Completing the square for H₈⁷⁺ as an octagon

Nuclei 1–8, each of charge 1, are fixed in order around a regular octagon of side 0.5 about the origin of the xy plane, with 1 on the x axis. An electron in ℝ³, at distances r₁, …, r₈ from them, has H = −½Δ − 1/r₁ − … − 1/r₈ in atomic units. We bound its ground energy E from below by an inequality that holds point by point.

Bounds are rounded outwards (lower ones down, upper ones up). Gaps, and the percentages of them closed, come from the printed numbers.

For any real vector field F, ‖∇ψ + Fψ‖² ≥ 0 shows that E is at least the infimum of W = V + ½div F − ½|F|², V being H's potential. With unit vectors uᵢ pointing away from the nuclei, div uᵢ = 2/rᵢ. So F = u₁ + u₂ + u₃ + u₄ + u₅ + u₆ + u₇ + u₈ cancels V exactly, but reaches |F| = 8 far away and proves only E ≥ −32.

The point group D₈h makes all 8 sites equivalent. The distances are
site | to 1 | to 2 | to 3 | to 4 | to 5 | to 6 | to 7 | to 8
1 | 0 | 0.5 | 0.924 | 1.21 | 1.31 | 1.21 | 0.924 | 0.5

Keep those cusps but let F = Σ fᵢuᵢ weaken with tᵢ = rᵢ/(rᵢ + 0.8). Then V + ½div F = Σ [(fᵢ − Zᵢ)/rᵢ + ½uᵢ·∇fᵢ], Zᵢ being the charges. Tuning the coefficients, and then searching among round ones nearby, gives
f₁ = 1 − 1.7t₁ − 2.4t₁² + 0.5t₁(t₂+t₈) + 1.5t₁(t₃+t₇) − 0.4t₁t₅,
and the others by symmetry. Far away every t is 1, so Σ fᵢ = 8×0.5 = 4 and W = −8. At some nearer points, in floating point, with W from the two rounded columns before it:
point | all tᵢ | all fᵢ | V + ½div F | ½F² | W
centroid | 0.45 0.45 0.45 0.45 0.45 0.45 0.45 0.45 | 0.48 0.48 0.48 0.48 0.48 0.48 0.48 0.48 | −9.028 | 0.000 | −9.028
midway 1–2 | 0.24 0.24 0.47 0.57 0.61 0.61 0.57 0.47 | 0.85 0.85 0.36 0.18 0.32 0.32 0.18 0.36 | −7.687 | 0.837 | −8.524
midway 1–3 | 0.37 0.19 0.37 0.50 0.56 0.58 0.56 0.50 | 0.61 0.90 0.61 0.26 0.29 0.35 0.29 0.26 | −8.602 | 0.038 | −8.640
midway 1–4 | 0.43 0.35 0.35 0.43 0.49 0.53 0.53 0.49 | 0.49 0.66 0.66 0.49 0.37 0.37 0.37 0.37 | −8.974 | 0.005 | −8.979
0.8 beyond 1, seen from the centroid | 0.50 0.58 0.67 0.71 0.72 0.71 0.67 0.58 | 0.69 0.51 0.28 0.28 0.33 0.28 0.28 0.51 | −3.407 | 4.481 | −7.888
At a nucleus W stays finite, but can depend on the direction of approach: −8.38 ± 0.72 at 1. The lowest value that a search finds is −9.352, at the distances 0.81, 0.62, 0.53, 0.63, 0.81, 0.96, 1.0, 0.96 from the nuclei. Points prove nothing between them, so interval arithmetic covers space, up to symmetry, with about 20000 boxes, and proves W ≥ −9.36 in all of them and beyond. Hence E ≥ −9.36.

W is concave in the coefficients, so tuning them is a convex problem. The proved floors below come from unrounded coefficients, tuned with a penalty on their size and a margin far away to spare boxes; the last column is the optimum without those, on sample points and uncertified. If ten million boxes give no proof, the penalty is raised, and the table counts only the last try. Gaps are measured from the top of −8.94760 ≤ E ≤ −8.94662, which 20 Sturmian shells give in 2.5 s.
terms in fᵢ | coefficients | E ≥ | gap/(−E) | boxes | time | optimum
tᵢ | 1 | −12.2 | 36% | 900 | 0.3 s | −12.1
up to tᵢ² | 2 | −11.4 | 27% | 1000 | 0.4 s | −11.2
up to tᵢ⁴ | 4 | −10.1 | 13% | 10000 | 0.6 s | −10.1
up to tᵢ², tᵢtⱼ | 6 | −9.3 | 3.9% | 100000 | 2.7 s | −9.26
up to tᵢ³, tᵢtⱼ | 7 | −9.026 | 0.89% | 1000000 | 14 s | −9.020
up to tᵢ⁴, tᵢtⱼ, tᵢ²tⱼ, tᵢtⱼ² | 16 | −8.972 | 0.28% | 5000000 | 69 s | −8.964

From the optimum −11.2, two more powers of tᵢ close 49% of the gap, and the products tᵢtⱼ instead close 86%. In the second row, 94% of the optimum's Lagrange multipliers sit within 0.04 of {1–8}, where W swings over −9.30 ± 1.90 with the direction. With the products that swing is ± 0.74. Leaving out one product and its symmetric partners widens the fourth row's optimal gap by under a fifth for t₁t₂ (0.5 apart), t₁t₃ (0.924 apart), t₁t₄ (1.21 apart) or t₁t₅ (1.31 apart).